What spin conditions add to a lower bound

Example 1: VP⁺ at 2.20 Å, in 6-31G

VP⁺, with its nuclei 2.20 Å apart along z. We keep 9 electrons in 26 localized ROHF/6-31G orbitals of the quartet, and freeze 28 core electrons. Filled in Hartree–Fock: 1 = σ(V–P), 2 = s(P), 3 = py(P). Half filled: 4 = dz²(V), 5 = dxy(V), 6 = dx²−y²(V). Empty: 7 = dxz(V), 8 = dyz(V), 9 = σ*(V–P), 10 = px(P). Outer (empty, and beyond the valence shells): 11–22 = s, px, py, pz, px′, py′, pz′, dxy, dyz, dz², dxz, dx²−y² on V; 23–26 = s, px, py, pz on P.

H is the Hamiltonian in these orbitals, defined by its integrals rounded to doubles, and E(doublet), E(quartet) and E(sextet) are its lowest energies at those spins, in this finite basis and not the continuum. Energies are in millihartree, measured from the Hartree–Fock energy, rounded to −1283.14144 hartree. Hartree–Fock means the solution that our iterations reach, which need not be the lowest. Bounds are proved, rounding errors included, and other numbers are only computed. The bounds are rounded outwards, and the windows between them come from the printed numbers. A solve can stop short of its optimum, usually by under 0.1 millihartree, so two solves of the same program can differ slightly.

A lower bound L comes from a semidefinite program that writes H − L as a sum of squares, plus terms that vanish at this electron number and spin. The P, Q and G conditions supply the squares O†O in which O is a sum of terms a_p a_q (P), of terms a†_p a†_q (Q), or of terms a†_p a_q and a constant (G). The T2′ condition supplies (C + u)†(C + u) + (C + v)(C + v)†, whose three-body parts cancel. Here C is a sum of cubic terms a†_p a_q a_r, and u and v are sums of single annihilators. The T1 condition supplies C†C + CC† with C a sum of terms a_p a_q a_r. The dual program minimizes the energy over one- and two-electron density matrices that give the vanishing terms a zero mean and no allowed square a negative one. No real state need have these relaxed density matrices.

Upper bounds come from selected-CI trial states of up to about a million determinants. For each state we try two or more choices of orbitals and starting point, suggested by a rough solve at its spin with the part of T2′ defined below, and keep the most promising. The number in brackets after each upper bound is the state's second-order perturbation correction, which estimates how far the bound is from the truth, unless the search has missed a lower state. Where a second-order correction has too many terms to sum, we estimate it from a random sample of them. After the rough solve, each solve starts near the trial state's density matrices or from an earlier solution, so a relaxed value that hardly affects the lower bound can stay too close to the trial state's.

The vanishing terms have the form X Y, where Y annihilates the state and X is any one-electron operator or constant. Y = N̂ − N is always available. What else we may use depends on which state of total spin S we choose to describe.
- None of them. We average over a spin multiplet and say nothing of its S. The density matrices are then spin-symmetric, which makes the program small, but the bound holds for all spins at once.
- S_z. We take a state with S_z = S and use Y = N̂↑ − N↑ and N̂↓ − N↓. That takes about three times as many variables, and the bound holds for every spin from S up.
- Mean of S². We average over the multiplet, and use Y = Ŝ² − S(S + 1) with a constant X, which keeps the program small.
- Highest weight. We take the state with S_z = S, and use Y = S₊ as well.
Below, T2′ means its doublet part, in which C has spin ½, for a singlet or an average, and otherwise its terms that change S_z by ½. All cubic conditions means T1 and the whole of T2′. Where the relaxed occupations differ greatly from the trial state's, either the search for a trial state has missed a lower state, or the conditions don't fix the occupations, as often happens when several states have similar energies.

To gauge the correlation, we look at some of the strongest pair excitations, which move both electrons of a filled orbital i to an empty one a. Each couples to Hartree–Fock by K = (ia|ia) and lies Δ above it, so mixing in that one alone changes the energy by Δ/2 − √(Δ²/4 + K²).
Pair excitations: s(P) → px(P) has K = 81 and Δ = 570, which give −11.3; py(P) → px(P) has K = 20 and Δ = 69, which give −5.4; σ(V–P) → σ*(V–P) has K = 44 and Δ = 848, which give −2.3.

The doublet, with S(S + 1) = 0.75, has E(doublet) ≤ −198.14 (−0.17).
spin condition | squares | relaxed ⟨Ŝ²⟩ | E(doublet) ≥ | window
S_z | P, Q and G | 2.16 | −265.76 | 67.62
S_z | with T2′ | 2.29 | −213.46 | 15.32
mean of S² | P, Q and G | 0.75 | −267.02 | 68.88
mean of S² | with T2′ | 0.75 | −213.41 | 15.27
mean of S² | with all cubic conditions | 0.75 | −213.12 | 14.98
highest weight | P, Q and G | 0.75 | −261.75 | 63.61
highest weight | with T2′ | 0.75 | −209.97 | 11.83
Some orbitals' occupations and spin densities n↑ − n↓, with the highest-weight condition:
orbital | trial state | relaxed, with P, Q and G | relaxed, with T2′
py(P) | 1.42, −0.16 | 1.36, −0.17 | 1.39, −0.14
dxy(V) | 0.01, 0.00 | 0.59, 0.37 | 0.54, 0.35
dxz(V) | 0.93, 0.30 | 0.81, 0.25 | 0.86, 0.28
dyz(V) | 0.56, 0.25 | 0.49, 0.20 | 0.53, 0.23
px(P) | 1.04, −0.22 | 1.03, −0.21 | 1.05, −0.20

The quartet, with S(S + 1) = 3.75, has E(quartet) ≤ −176.46 (−0.15).
spin condition | squares | relaxed ⟨Ŝ²⟩ | E(quartet) ≥ | window
none | P, Q and G | 1.82 | −267.95 | 91.49
none | with T2′ | 2.20 | −215.21 | 38.75
none | with all cubic conditions | 1.44 | −213.90 | 37.44
S_z | P, Q and G | 4.69 | −248.49 | 72.03
S_z | with T2′ | 4.73 | −195.41 | 18.95
mean of S² | P, Q and G | 3.75 | −266.27 | 89.81
mean of S² | with T2′ | 3.75 | −213.88 | 37.42
mean of S² | with all cubic conditions | 3.75 | −211.05 | 34.59
highest weight | P, Q and G | 3.75 | −246.92 | 70.46
highest weight | with T2′ | 3.75 | −193.81 | 17.35
Some orbitals' occupations and spin densities n↑ − n↓, with the highest-weight condition:
orbital | trial state | relaxed, with P, Q and G | relaxed, with T2′
py(P) | 1.40, 0.15 | 1.28, 0.26 | 1.28, 0.25
dz²(V) | 0.72, 0.58 | 0.66, 0.50 | 0.61, 0.46
dxy(V) | 0.99, 0.83 | 0.66, 0.52 | 0.70, 0.56
dx²−y²(V) | 0.03, 0.02 | 0.65, 0.52 | 0.70, 0.56
dxz(V) | 0.88, 0.39 | 0.72, 0.32 | 0.71, 0.34
dyz(V) | 0.58, 0.35 | 0.47, 0.27 | 0.47, 0.28
px(P) | 1.09, 0.11 | 1.02, 0.20 | 1.03, 0.19

The sextet, with S(S + 1) = 8.75, has E(sextet) ≤ −156.47 (−0.02).
spin condition | squares | relaxed ⟨Ŝ²⟩ | E(sextet) ≥ | window
S_z | P, Q and G | 9.14 | −204.42 | 47.95
S_z | with T2′ | 9.18 | −165.15 | 8.68
mean of S² | P, Q and G | 8.75 | −245.37 | 88.90
mean of S² | with T2′ | 8.75 | −194.12 | 37.65
mean of S² | with all cubic conditions | 8.75 | −190.74 | 34.27
highest weight | P, Q and G | 8.75 | −203.34 | 46.87
highest weight | with T2′ | 8.75 | −163.78 | 7.31
Some orbitals' occupations and spin densities n↑ − n↓, with the highest-weight condition:
orbital | trial state | relaxed, with P, Q and G | relaxed, with T2′
σ(V–P) | 1.91, 0.04 | 1.55, 0.37 | 1.63, 0.30
s(P) | 1.94, 0.01 | 1.66, 0.26 | 1.73, 0.20
py(P) | 0.97, 0.95 | 1.16, 0.66 | 1.13, 0.72
dz²(V) | 0.99, 0.92 | 0.84, 0.78 | 0.87, 0.81
dxy(V) | 0.92, 0.92 | 0.69, 0.63 | 0.79, 0.76
dx²−y²(V) | 0.93, 0.92 | 0.70, 0.64 | 0.80, 0.76
dxz(V) | 0.22, 0.22 | 0.63, 0.45 | 0.51, 0.37
dyz(V) | 0.10, 0.10 | 0.48, 0.40 | 0.37, 0.30
px(P) | 0.83, 0.81 | 1.01, 0.60 | 0.98, 0.65

The best bounds in each spin's table give 4.33 ≤ E(quartet) − E(doublet) ≤ 33.51 and 12.68 ≤ E(sextet) − E(quartet) ≤ 37.34. So the doublet is the lowest of these. The quartet's bound with the S_z condition, −195.41, covers every higher spin too, so the ground state of H is a doublet.

Example 2: NiN⁻, in 6-31G

The definitions and methods carry over from above, with every symbol now referring to this example.

NiN⁻. Its nuclei are fixed at these points, in Å:
Ni 0 0 −0.312
N 0 0 1.248
We keep 16 electrons in 26 localized RHF/6-31G orbitals, and freeze 20 core electrons. Filled in Hartree–Fock: 1 = dyz(Ni), 2 = dxz(Ni), 3 = dxy(Ni), 4 = dx²−y²(Ni), 5 = s(Ni), 6 = σ(Ni–N), 7 = s(N), 8 = py(N). Empty: 9 = σ*(Ni–N), 10 = px(N). Outer (empty, and beyond the valence shells): 11–22 = s, px, py, pz, px′, py′, pz′, dxy, dyz, dz², dxz, dx²−y² on Ni; 23–26 = s, px, py, pz on N.

H is the Hamiltonian in these orbitals, defined by its integrals rounded to doubles, and E(singlet), E(triplet) and E(quintet) are its lowest energies at those spins, in this finite basis and not the continuum. Energies are in millihartree, measured from the Hartree–Fock energy, rounded to −1560.72442 hartree.

- Singlet. We also use Y = S₊, S₋ and S_z, at no extra cost.

Pair excitations: s(N) → px(N) has K = 106 and Δ = 845, which give −13.1; py(N) → px(N) has K = 30 and Δ = 95, which give −8.7; py(N) → outer py(N) has K = 127 and Δ = 1998, which give −8.0.

The singlet, with S(S + 1) = 0, has E(singlet) ≤ −461.48 (−8.9).
spin condition | squares | relaxed ⟨Ŝ²⟩ | E(singlet) ≥ | window
none | P, Q and G | 2.13 | −643.61 | 182.13
none | with T2′ | 2.70 | −516.73 | 55.25
none | with all cubic conditions | 2.61 | −514.72 | 53.24
singlet | P, Q and G | 0.00 | −629.28 | 167.80
singlet | with T2′ | 0.00 | −503.48 | 42.00
Some orbitals' occupations, with the singlet condition:
orbital | trial state | relaxed, with P, Q and G | relaxed, with T2′
dxz(Ni) | 1.43 | 1.72 | 1.68
py(N) | 1.88 | 1.40 | 1.42
σ*(Ni–N) | 0.57 | 0.81 | 0.77
px(N) | 0.58 | 1.13 | 1.14

The triplet, with S(S + 1) = 2, has E(triplet) ≤ −484.38 (−10.2).
spin condition | squares | relaxed ⟨Ŝ²⟩ | E(triplet) ≥ | window
S_z | P, Q and G | 2.93 | −629.19 | 144.81
S_z | with T2′ | 2.96 | −510.78 | 26.40
mean of S² | P, Q and G | 2.00 | −643.59 | 159.21
mean of S² | with T2′ | 2.00 | −515.90 | 31.52
mean of S² | with all cubic conditions | 2.00 | −513.95 | 29.57
highest weight | P, Q and G | 2.00 | −624.79 | 140.41
highest weight | with T2′ | 2.00 | −508.30 | 23.92
Some orbitals' occupations and spin densities n↑ − n↓, with the highest-weight condition:
orbital | trial state | relaxed, with P, Q and G | relaxed, with T2′
dyz(Ni) | 1.46, 0.50 | 1.59, 0.28 | 1.49, 0.43
dxz(Ni) | 1.65, 0.30 | 1.73, 0.17 | 1.66, 0.26
dx²−y²(Ni) | 1.96, 0.01 | 1.69, 0.24 | 1.89, 0.07
py(N) | 1.47, 0.43 | 1.43, 0.29 | 1.46, 0.38
σ*(Ni–N) | 0.68, 0.01 | 0.87, 0.17 | 0.76, 0.07
px(N) | 1.17, 0.54 | 1.16, 0.35 | 1.17, 0.48

The quintet, with S(S + 1) = 6, has E(quintet) ≤ −452.74 (−12.2).
spin condition | squares | relaxed ⟨Ŝ²⟩ | E(quintet) ≥ | window
S_z | P, Q and G | 6.20 | −578.08 | 125.34
S_z | with T2′ | 6.32 | −475.65 | 22.91
mean of S² | P, Q and G | 6.00 | −622.84 | 170.10
mean of S² | with T2′ | 6.00 | −500.94 | 48.20
mean of S² | with all cubic conditions | 6.00 | −496.54 | 43.80
highest weight | P, Q and G | 6.00 | −576.82 | 124.08
highest weight | with T2′ | 6.00 | −474.63 | 21.89
Some orbitals' occupations and spin densities n↑ − n↓, with the highest-weight condition:
orbital | trial state | relaxed, with P, Q and G | relaxed, with T2′
dyz(Ni) | 1.69, 0.29 | 1.61, 0.34 | 1.63, 0.34
dxz(Ni) | 1.83, 0.14 | 1.76, 0.19 | 1.78, 0.18
dxy(Ni) | 1.98, 0.00 | 1.58, 0.39 | 1.59, 0.39
dx²−y²(Ni) | 1.03, 0.96 | 1.58, 0.39 | 1.60, 0.38
s(Ni) | 1.75, 0.18 | 1.47, 0.40 | 1.56, 0.33
py(N) | 1.26, 0.67 | 1.33, 0.51 | 1.31, 0.59
σ*(Ni–N) | 1.22, 0.59 | 1.19, 0.53 | 1.22, 0.57
px(N) | 1.04, 0.76 | 1.07, 0.58 | 1.06, 0.68

The best bounds in each spin's table give −46.82 ≤ E(triplet) − E(singlet) ≤ 19.10 and 9.75 ≤ E(quintet) − E(triplet) ≤ 55.56. The triplet has the lowest trial energy, but the bounds don't prove that it lies below the singlet.

Example 3: the azide ion with its N1–N2 and N2–N3 bonds stretched to 1.35 Å, in 6-31G

The definitions and methods carry over from above, with every symbol now referring to this example.

The azide ion (N₃⁻, SMILES [N-]=[N+]=[N-], with its heavy atoms numbered from the left), with its N1–N2 and N2–N3 bonds stretched from 1.16 to 1.35 Å. Its nuclei are fixed at these points, in Å:
N1 0 0 1.35
N2 0 0 0
N3 0 0 −1.35
We keep 16 electrons in 24 localized RHF/6-31G orbitals, and freeze 6 core electrons. Filled in Hartree–Fock: 1 = s(N1), 2 = σ(N1–N2), 3 = πx(N1–N2), 4 = πy(N1–N2), 5 = σ(N2–N3), 6 = πx(N2–N3), 7 = πy(N2–N3), 8 = s(N3). Empty: 9 = σ*(N1–N2), 10 = πx*(N1–N2–N3), 11 = πy*(N1–N2–N3), 12 = σ*(N2–N3). Outer (empty, and beyond the valence shells): 13–16 = s, px, py, pz on N1; 17–20 = s, px, py, pz on N2; 21–24 = s, px, py, pz on N3.

H is the Hamiltonian in these orbitals, defined by its integrals rounded to doubles, and E(singlet), E(triplet) and E(quintet) are its lowest energies at those spins, in this finite basis and not the continuum. Energies are in millihartree, measured from the Hartree–Fock energy, rounded to −163.07484 hartree.

- Singlet. We also use Y = S₊, S₋ and S_z, at no extra cost.

Pair excitations: πx(N2–N3) → πx*(N1–N2–N3) has K = 134 and Δ = 729, which give −23.9; σ(N1–N2) → σ*(N1–N2) has K = 171 and Δ = 2400, which give −12.1; πy(N1–N2) → outer py(N1) has K = 79 and Δ = 2163, which give −2.9.

The singlet, with S(S + 1) = 0, has E(singlet) ≤ −442.91 (−4.2).
spin condition | squares | relaxed ⟨Ŝ²⟩ | E(singlet) ≥ | window
none | P, Q and G | 0.06 | −560.92 | 118.01
none | with T2′ | 0.00 | −453.44 | 10.53
none | with all cubic conditions | 0.00 | −453.44 | 10.53
singlet | P, Q and G | 0.00 | −559.87 | 116.96
singlet | with T2′ | 0.00 | −453.43 | 10.52
Some orbitals' occupations, with the singlet condition:
orbital | trial state | relaxed, with P, Q and G | relaxed, with T2′
πx(N1–N2) | 1.90 | 1.86 | 1.89
πy(N1–N2) | 1.90 | 1.86 | 1.89
πx*(N1–N2–N3) | 0.18 | 0.22 | 0.20
πy*(N1–N2–N3) | 0.18 | 0.22 | 0.20

The triplet, with S(S + 1) = 2, has E(triplet) ≤ −341.21 (−5.6).
spin condition | squares | relaxed ⟨Ŝ²⟩ | E(triplet) ≥ | window
S_z | P, Q and G | 2.05 | −472.08 | 130.87
S_z | with T2′ | 2.07 | −355.68 | 14.47
mean of S² | P, Q and G | 2.00 | −528.29 | 187.08
mean of S² | with T2′ | 2.00 | −412.12 | 70.91
mean of S² | with all cubic conditions | 2.00 | −409.05 | 67.84
highest weight | P, Q and G | 2.00 | −470.72 | 129.51
highest weight | with T2′ | 2.00 | −355.42 | 14.21
Some orbitals' occupations and spin densities n↑ − n↓, with the highest-weight condition:
orbital | trial state | relaxed, with P, Q and G | relaxed, with T2′
πx(N1–N2) | 1.69, 0.25 | 1.68, 0.25 | 1.69, 0.24
πy(N1–N2) | 1.70, 0.25 | 1.68, 0.25 | 1.68, 0.25
πx(N2–N3) | 1.69, 0.25 | 1.68, 0.25 | 1.69, 0.24
πy(N2–N3) | 1.70, 0.25 | 1.68, 0.25 | 1.68, 0.25
πx*(N1–N2–N3) | 0.58, 0.48 | 0.57, 0.45 | 0.58, 0.47
πy*(N1–N2–N3) | 0.57, 0.47 | 0.57, 0.45 | 0.59, 0.48

The quintet, with S(S + 1) = 6, has E(quintet) ≤ −227.89 (−3.9).
spin condition | squares | relaxed ⟨Ŝ²⟩ | E(quintet) ≥ | window
S_z | P, Q and G | 6.08 | −320.20 | 92.31
S_z | with T2′ | 6.03 | −234.91 | 7.02
mean of S² | P, Q and G | 6.00 | −406.81 | 178.92
mean of S² | with T2′ | 6.00 | −273.69 | 45.80
mean of S² | with all cubic conditions | 6.00 | −267.27 | 39.38
highest weight | P, Q and G | 6.00 | −318.25 | 90.36
highest weight | with T2′ | 6.00 | −234.80 | 6.91
Some orbitals' occupations and spin densities n↑ − n↓, with the highest-weight condition:
orbital | trial state | relaxed, with P, Q and G | relaxed, with T2′
πx(N1–N2) | 1.48, 0.50 | 1.47, 0.50 | 1.48, 0.50
πy(N1–N2) | 1.48, 0.50 | 1.47, 0.50 | 1.48, 0.50
πx(N2–N3) | 1.48, 0.50 | 1.47, 0.50 | 1.48, 0.50
πy(N2–N3) | 1.48, 0.50 | 1.47, 0.50 | 1.48, 0.50
σ*(N1–N2) | 0.06, 0.00 | 0.11, 0.05 | 0.06, 0.01
πx*(N1–N2–N3) | 0.98, 0.95 | 0.95, 0.89 | 0.98, 0.95
πy*(N1–N2–N3) | 0.98, 0.95 | 0.95, 0.89 | 0.98, 0.95
σ*(N2–N3) | 0.06, 0.00 | 0.11, 0.05 | 0.06, 0.01

The best bounds in each spin's table give 87.49 ≤ E(triplet) − E(singlet) ≤ 112.22 and 106.41 ≤ E(quintet) − E(triplet) ≤ 127.53. So the singlet is the lowest of these. The triplet's bound with the S_z condition, −355.68, covers every higher spin too, so the ground state of H is a singlet.

Example 4: ZnFH₃²⁻, in the valence orbitals of 6-31G

The definitions and methods carry over from above, with every symbol now referring to this example.

ZnFH₃²⁻, tetrahedral at the metal. Its nuclei are fixed at these points, in Å:
Zn 0 −0.365 0
F 0 1.515 0
H3 −0.745 −0.892 −1.29
H4 1.49 −0.892 0
H5 −0.745 −0.892 1.29
We keep 24 electrons in 16 localized RHF/6-31G valence orbitals, freeze 20 core electrons and leave out everything beyond the span of the intrinsic atomic orbitals (built on a minimal ANO-RCC basis, with the valence p shell on Zn). Filled in Hartree–Fock: 1 = d(Zn), 2 = d′(Zn), 3 = d′′(Zn), 4 = d′′′(Zn), 5 = d′′′′(Zn), 6 = σ(Zn–H3), 7 = σ(Zn–H4), 8 = σ(Zn–H5), 9 = s(F), 10 = py(F), 11 = px(F), 12 = pz(F). Empty: 13 = sp(Zn), 14 = σ*(Zn–H3), 15 = σ*(Zn–H4), 16 = σ*(Zn–H5).

H is the Hamiltonian in these orbitals, defined by its integrals rounded to doubles, and E(singlet), E(triplet) and E(quintet) are its lowest energies at those spins, in this finite basis and not the continuum. Energies are in millihartree, measured from the Hartree–Fock energy, rounded to −1878.42273 hartree.

- Singlet. We also use Y = S₊, S₋ and S_z, at no extra cost.

Pair excitation: σ(Zn–H4) → σ*(Zn–H4) has K = 101 and Δ = 1146, which give −8.8.

The singlet, with S(S + 1) = 0, has E(singlet) ≤ −38.79 (0.00).
spin condition | squares | relaxed ⟨Ŝ²⟩ | E(singlet) ≥ | window
none | P, Q and G | 0.01 | −47.40 | 8.61
none | with T2′ | 0.00 | −38.91 | 0.12
none | with all cubic conditions | 0.00 | −38.91 | 0.12
singlet | P, Q and G | 0.00 | −47.24 | 8.45
singlet | with T2′ | 0.00 | −38.91 | 0.12
Some orbitals' occupations, with the singlet condition:
orbital | trial state | relaxed, with P, Q and G | relaxed, with T2′
σ(Zn–H3) | 1.98 | 1.98 | 1.98
σ*(Zn–H3) | 0.02 | 0.02 | 0.02
σ*(Zn–H4) | 0.02 | 0.02 | 0.02
σ*(Zn–H5) | 0.02 | 0.02 | 0.02

The triplet, with S(S + 1) = 2, has E(triplet) ≤ 285.72 (0.00).
spin condition | squares | relaxed ⟨Ŝ²⟩ | E(triplet) ≥ | window
S_z | P, Q and G | 2.01 | 266.22 | 19.50
S_z | with T2′ | 2.01 | 284.37 | 1.35
mean of S² | P, Q and G | 2.00 | 81.21 | 204.51
mean of S² | with T2′ | 2.00 | 111.11 | 174.61
mean of S² | with all cubic conditions | 2.00 | 111.17 | 174.55
highest weight | P, Q and G | 2.00 | 266.47 | 19.25
highest weight | with T2′ | 2.00 | 284.53 | 1.19
Some orbitals' occupations and spin densities n↑ − n↓, with the highest-weight condition:
orbital | trial state | relaxed, with P, Q and G | relaxed, with T2′
σ(Zn–H3) | 1.85, 0.12 | 1.73, 0.22 | 1.73, 0.23
σ(Zn–H4) | 1.47, 0.48 | 1.74, 0.22 | 1.71, 0.25
σ(Zn–H5) | 1.85, 0.12 | 1.73, 0.22 | 1.73, 0.23
px(F) | 1.82, 0.18 | 1.89, 0.11 | 1.90, 0.09
pz(F) | 2.00, 0.00 | 1.89, 0.11 | 1.91, 0.08
sp(Zn) | 1.00, 0.98 | 0.98, 0.96 | 1.00, 0.97

The quintet, with S(S + 1) = 6, has E(quintet) ≤ 670.53 (0.00).
spin condition | squares | relaxed ⟨Ŝ²⟩ | E(quintet) ≥ | window
S_z | P, Q and G | 6.02 | 651.92 | 18.61
S_z | with T2′ | 6.01 | 667.22 | 3.31
mean of S² | P, Q and G | 6.00 | 391.52 | 279.01
mean of S² | with T2′ | 6.00 | 415.97 | 254.56
mean of S² | with all cubic conditions | 6.00 | 416.00 | 254.53
highest weight | P, Q and G | 6.00 | 652.49 | 18.04
highest weight | with T2′ | 6.00 | 667.35 | 3.18
Some orbitals' occupations and spin densities n↑ − n↓, with the highest-weight condition:
orbital | trial state | relaxed, with P, Q and G | relaxed, with T2′
σ(Zn–H3) | 1.44, 0.54 | 1.47, 0.50 | 1.45, 0.52
σ(Zn–H4) | 1.46, 0.51 | 1.47, 0.50 | 1.45, 0.52
σ(Zn–H5) | 1.44, 0.54 | 1.47, 0.50 | 1.45, 0.52
px(F) | 1.77, 0.22 | 1.82, 0.17 | 1.85, 0.15
sp(Zn) | 1.01, 0.98 | 0.99, 0.96 | 1.00, 0.97
σ*(Zn–H3) | 0.50, 0.48 | 0.37, 0.35 | 0.36, 0.34
σ*(Zn–H4) | 0.09, 0.07 | 0.37, 0.35 | 0.36, 0.35
σ*(Zn–H5) | 0.49, 0.47 | 0.37, 0.35 | 0.36, 0.34

The best bounds in each spin's table give 323.32 ≤ E(triplet) − E(singlet) ≤ 324.63 and 381.63 ≤ E(quintet) − E(triplet) ≤ 386.00. So the singlet is the lowest of these. The triplet's bound with the S_z condition, 284.37, covers every higher spin too, so the ground state of H is a singlet.